Choosing moments to bound the energy of 1,4-diphenylbutadiene in the Hubbard model

The molecule is C₁₆H₁₄, with the SMILES C(C=Cc1ccccc1)=Cc1ccccc1. Its 16 carbons, numbered in that order, have one π orbital each, and the 17 bonds are 1–2–…–9, 10–11–…–16, 1–10, 4–9 and 11–16. The Hamiltonian is H = −Σ tᵢⱼhᵢⱼ + U Σ nᵢ↑nᵢ↓, where hᵢⱼ = Σσ (c†ᵢσ cⱼσ + h.c.) hops along a bond. The hopping tᵢⱼ is 1.1 on 1–10 and 2–3, 0.9 on 1–2, 3–4 and 10–11, and 1 on the other bonds, with U = 2.

E₀ is the lowest energy of this finite lattice model with 16 π electrons. Which of nine families of constraints raise a lower bound on it most?

Bounds are rounded outwards (lower ones down, upper ones up), and in the table of candidates, shares between 1.5% and 2% are rounded down. Unless stated otherwise, gaps and percentages come from the printed numbers.

The Hückel levels are ±2.159, ±2.101, ±1.677, ±1.327, ±1 (twice), ±0.981 and ±0.489, so 16 free electrons close a shell below a gap of 0.978, at a total of −21.47. With the interaction, the best determinant found gives E₀ ≤ −13.467, and a matrix-product state of bond dimension 200 gives E₀ ≤ −14.580. Their difference, 1.113, serves as the correlation energy.

A ground state makes the matrix ⟨A†B⟩ positive semidefinite for A, B in any list of operators, and has ⟨A†(Σnᵢ − 16)⟩ = 0, so the least ⟨H⟩ under these conditions is a lower bound. The first list has 1, cᵢσ, nᵢ, nᵢ↑nᵢ↓, cᵢ↑cᵢ↓, the spins Sᵢ and their adjoints. Averaging over spin rotations, particle–hole conjugation and the eight permutations of the atoms that preserve H leaves 184 unknown moments, and the bound is −21.468, which up to rounding is no better than dropping the interaction. No state has the optimal moments found. They make atom 4 empty, single and double with probabilities p₀ = 0.000, p₁ = 1.000 and p₂ = 0.000, for which Cauchy–Schwarz limits √(⟨h₃₄⟩² + ⟨h₄₅⟩² + ⟨h₄₉⟩²) to √(8p₁)(√p₀ + √p₂) = 0.00, yet they have √(0.767² + 1.230² + 1.230²) = 1.90.

At atom 4 the equations of motion are
  [c₄↑, H] = −0.9c₃↑ − c₅↑ − c₉↑ + 2n₄↓c₄↑,
  [n₄↓c₄↑, H] = 2n₄↓c₄↑ − 0.9(n₄↓c₃↑ − S⁻₄c₃↓ + c†₃↓c₄↑c₄↓) − (n₄↓c₅↑ − S⁻₄c₅↓ + c†₅↓c₄↑c₄↓) − (n₄↓c₉↑ − S⁻₄c₉↓ + c†₉↓c₄↑c₄↓).
They suggest some of these nine candidates, each taken together with adjoints, spin-rotated images and i ↔ j:
- Hubbard operators: nᵢ↓cᵢ↑ on the 16 atoms
- bond hops: c†ᵢσ cⱼσ′ on the 17 bonds
- spin-dressed electrons: Sᶻᵢcⱼ↑ + S⁻ᵢcⱼ↓ on the 17 bonds
- charge-dressed electrons: nᵢcⱼ↑ on the 17 bonds
- spin-3/2 operators: S⁺ᵢcⱼ↓ on the 17 bonds
- exchange operators: Sᵢ·Sⱼ on the 17 bonds
- distant hops: c†ᵢσ cₖσ′ on the 20 pairs i, k two bonds apart
- distant pairs: cᵢσ cₖσ′ on the 20 pairs i, k two bonds apart
- three-site density matrices: ρ ⪰ 0 on the 20 connected triples

Each round tries every candidate left. The table gives the share of the remaining gap that it closes, and the best is kept. A row ends when its family is kept. Nothing tried in round 5 reaches 2%, so we stop there. Figures for sets whose bounds aren't printed use unrounded values.

candidate | round 1 | round 2 | round 3 | round 4 | round 5
Hubbard operators | 92%
bond hops | 85% | 0% | 6% | 5% | <0.1%
spin-dressed electrons | 0% | 55%
charge-dressed electrons | 58% | 24% | 6% | 19%
spin-3/2 operators | 0% | 0% | 8% | 0% | 0%
exchange operators | 0% | 0% | 0% | 0% | 0%
distant hops | 0% | 0% | 1.6% | 0% | 0%
distant pairs | 0% | 0% | 1% | 0% | 0%
three-site density matrices | 71% | 14% | 10%

round | added | moments | largest block | seconds for the kept set | E₀ ≥ | gap/correlation energy
1 | Hubbard operators | 238 | 12 | 0.2 | −15.160 | 52%
2 | spin-dressed electrons | 424 | 23 | 0.3 | −14.842 | 24%
3 | three-site density matrices | 607 | 23 | 0.7 | −14.817 | 21%
4 | charge-dressed electrons | 866 | 34 | 1.5 | −14.773 | 17%

The spin-dressed electrons work together with the Hubbard operators: they raise the bound by under 0.001 in round 1, but by 0.318 in round 2. Once the Hubbard operators are in, the gain from bond hops falls from 5.862 to under 0.001. Leaving one family out of the final set multiplies its gap by 3.0 (Hubbard operators), 1.91 (spin-dressed electrons), 1.29 (three-site density matrices) and 1.23 (charge-dressed electrons).

Here are some uncertified moments of the optima found, beside the symmetry-averaged trial state's. Spin correlations are left out where the energy needn't fix them yet.

moment | round 1 | round 2 | round 4 | trial state
⟨n₁↑n₁↓⟩ | 0.147 | 0.161 | 0.166 | 0.172
⟨n₃↑n₃↓⟩ | 0.140 | 0.157 | 0.163 | 0.169
⟨n₄↑n₄↓⟩ | 0.165 | 0.181 | 0.184 | 0.192
⟨n₅↑n₅↓⟩ | 0.148 | 0.165 | 0.169 | 0.181
⟨n₆↑n₆↓⟩ | 0.156 | 0.170 | 0.173 | 0.181
⟨n₇↑n₇↓⟩ | 0.151 | 0.167 | 0.171 | 0.181
⟨h₁₂⟩ | 0.908 | 0.842 | 0.836 | 0.759
⟨h₁,₁₀⟩ | 1.468 | 1.531 | 1.542 | 1.603
⟨h₃₄⟩ | 0.814 | 0.768 | 0.766 | 0.698
⟨h₄₅⟩ | 1.128 | 1.156 | 1.159 | 1.185
⟨h₅₆⟩ | 1.269 | 1.275 | 1.278 | 1.280
⟨h₆₇⟩ | 1.225 | 1.238 | 1.242 | 1.252
⟨S₁·S₂⟩ | – | −0.150 | −0.127 | −0.090
⟨S₁·S₁₀⟩ | – | −0.393 | −0.379 | −0.394
⟨S₃·S₄⟩ | – | −0.128 | −0.104 | −0.070
⟨S₄·S₅⟩ | – | −0.227 | −0.210 | −0.207
⟨S₅·S₆⟩ | – | −0.272 | −0.259 | −0.246
⟨S₆·S₇⟩ | – | −0.259 | −0.245 | −0.235

With the multipliers checked in interval arithmetic, the families kept give −14.773 ≤ E₀ ≤ −14.580. For other values of U, here is the bracket with the first list and Hubbard operators, and the share of it that one more family closes.

U | 1 | 4 | 8 | 16
E₀ ≤ | −17.743 | −9.962 | −5.611 | −2.912
E₀ ≥ | −17.916 | −11.325 | −7.226 | −4.020
bond hops | 0% | 0% | 0% | 0%
spin-dressed electrons | 52% | 52% | 53% | 56%
charge-dressed electrons | 25% | 22% | 20% | 16%
spin-3/2 operators | 0% | 0% | 0% | 0%
exchange operators | 0% | 0% | 0% | 0%
distant hops | 0% | 0% | 0% | 0%
distant pairs | 0% | 0% | 0% | 0%
three-site density matrices | 11% | 20% | 36% | 53%